Charge transfer with three strictly correlated electrons on 8 sites of a triangular lattice

A finite lattice model has three electrons, at most one per site. Along two unit vectors at 60°, the sites are A (0,0), B (1,0), C (0,1), D (4,0), E (5,0), F (4,1), G (3,2), H (4,2):

  A B     D E
   C       F
          G H

The softened Coulomb pair energy 180/(r + 2) is rounded to w = 60, 48, 45, 36, 33, 32, 30, 28, 27, 26, 25 at squared distances r² = 1, 3, 4, 9, 12, 13, 16, 19, 21, 25, 28. For 0 ≤ x ≤ 0.8 the mean occupations are ρ = A 0.2, B 0.2, C 0.5, D x, E 0.3, F 0.3, G 0.7, H 0.8 − x. A plan is a mixture of configurations (lists of occupied sites) with these means, and V(x) is the least mean repulsion of any plan.

The pair energies are
   B  C  D  E  F  G  H
A 60 60 30 26 27 28 25
B    60 36 30 32 33 28
C       32 27 30 32 27
D          60 60 48 45
E             60 45 48
F                60 60
G                   60

Lower bounds. For a potential u on the sites, let c be the least of repulsion minus summed u over the 56 configurations. Averaging over a plan gives V(x) ≥ c + Σ u_i ρ_i(x), a line of slope u_D − u_H. Each u below is optimal at the stated x, and a configuration that attains c is in brackets.
1. At x = 0, u = (0, 8, 5, 40, 40, 55, 56, 54) has c = 99 − 96 = 3 (AEG) and Σuρ = 115 − 14x, so V ≥ 118 − 14x.
2. At x = 0.8, u = (0, 10, 6, 55, 47, 62, 52, 44) has c = 106 − 107 = −1 (ADG) and Σuρ = 109.3 + 11x, so V ≥ 108.3 + 11x.
3. Lines 1 and 2 cross at x ≈ 0.39, where u = (0, 10, 6, 42, 37, 54, 55, 50) has c = 115 − 109 = 6 (AFG) and Σuρ = 110.8 − 8x, so V ≥ 116.8 − 8x.
4. Lines 1 and 3 cross at x = 0.2, where u = (0, 8, 5, 40, 37, 53, 54, 51) has c = 99 − 91 = 8 (AEG) and Σuρ = 109.7 − 11x, so V ≥ 117.7 − 11x.
5. Lines 2 and 3 cross at x ≈ 0.45, where u = (0, 10, 6, 53, 45, 62, 55, 47) has c = 106 − 108 = −2 (ADG) and Σuρ = 113.2 + 6x, so V ≥ 111.2 + 6x.
6. Lines 2 and 5 cross at x = 0.58, where u = (0, 10, 6, 53, 45, 62, 52, 44) has c = 106 − 105 = 1 (ADG) and Σuρ = 108.7 + 9x, so V ≥ 109.7 + 9x.

Upper bounds. At both ends, and wherever the highest line changes, a plan attains it:
x = 0: 0.3 CFH + 0.2 AGH + 0.2 BGH + 0.2 CEG + 0.1 EGH costs 0.3·117 + 0.2·113 + 0.2·121 + 0.2·104 + 0.1·153 = 118.
Lines 1 and 4, x = 0.3/3 = 0.1: 0.3 CFH + 0.2 BGH + 0.2 CEG + 0.1 AEG + 0.1 AGH + 0.1 DGH costs 0.3·117 + 0.2·121 + 0.2·104 + 0.1·99 + 0.1·113 + 0.1·153 = 116.6.
Lines 4 and 3, x = 0.9/3 = 0.3: 0.3 CEG + 0.2 AFG + 0.2 CDH + 0.1 BFH + 0.1 BGH + 0.1 DGH costs 0.3·104 + 0.2·115 + 0.2·104 + 0.1·120 + 0.1·121 + 0.1·153 = 114.4.
Lines 3 and 5, x = 5.6/14 = 0.4: 0.3 CDH + 0.2 AFG + 0.2 CEG + 0.1 BEG + 0.1 BFG + 0.1 DGH costs 0.3·104 + 0.2·115 + 0.2·104 + 0.1·108 + 0.1·125 + 0.1·153 = 113.6.
Lines 5 and 6, x = 1.5/3 = 0.5: 0.3 CDH + 0.2 AFG + 0.2 BEG + 0.1 CDG + 0.1 CEG + 0.1 DFG costs 0.3·104 + 0.2·115 + 0.2·108 + 0.1·112 + 0.1·104 + 0.1·168 = 114.2.
Lines 6 and 2, x = 1.4/2 = 0.7: 0.2 ADG + 0.2 BEG + 0.2 CDF + 0.1 CDG + 0.1 CDH + 0.1 CEG + 0.1 DFG costs 0.2·106 + 0.2·108 + 0.2·122 + 0.1·112 + 0.1·104 + 0.1·104 + 0.1·168 = 116.
x = 0.8: 0.3 CDF + 0.2 ADG + 0.2 BEG + 0.2 CDG + 0.1 DEG costs 0.3·122 + 0.2·106 + 0.2·108 + 0.2·112 + 0.1·153 = 117.1.
Mixing neighbouring plans attains it in between, so V is exact throughout. Its greatest sag below its end-to-end chord is 3.95, and relative to that the largest gap was 29% with 2 lines, 17% with 3 or 4 and 6.1% with 5.

At a kink two potentials are optimal, so their difference stops a combination of counts n from fluctuating:
x | slope | in every optimal plan
0.1 | −14 → −11 | 3n(EH) + 2n(FG) = 5
0.3 | −11 → −8 | n(BD) − n(AE) − 2n(H) = −1, and also n(AEH) = 1
0.4 | −8 → 6 | 11n(D) + 8n(EF) − 3n(H) = 8, and also n(DEF) = 1
0.5 | 6 → 9 | n(GH) = 1
0.7 | 9 → 11 | n(DE) = 1
For any bias b between −8 and 6, V(x) − bx is least at x = 0.4.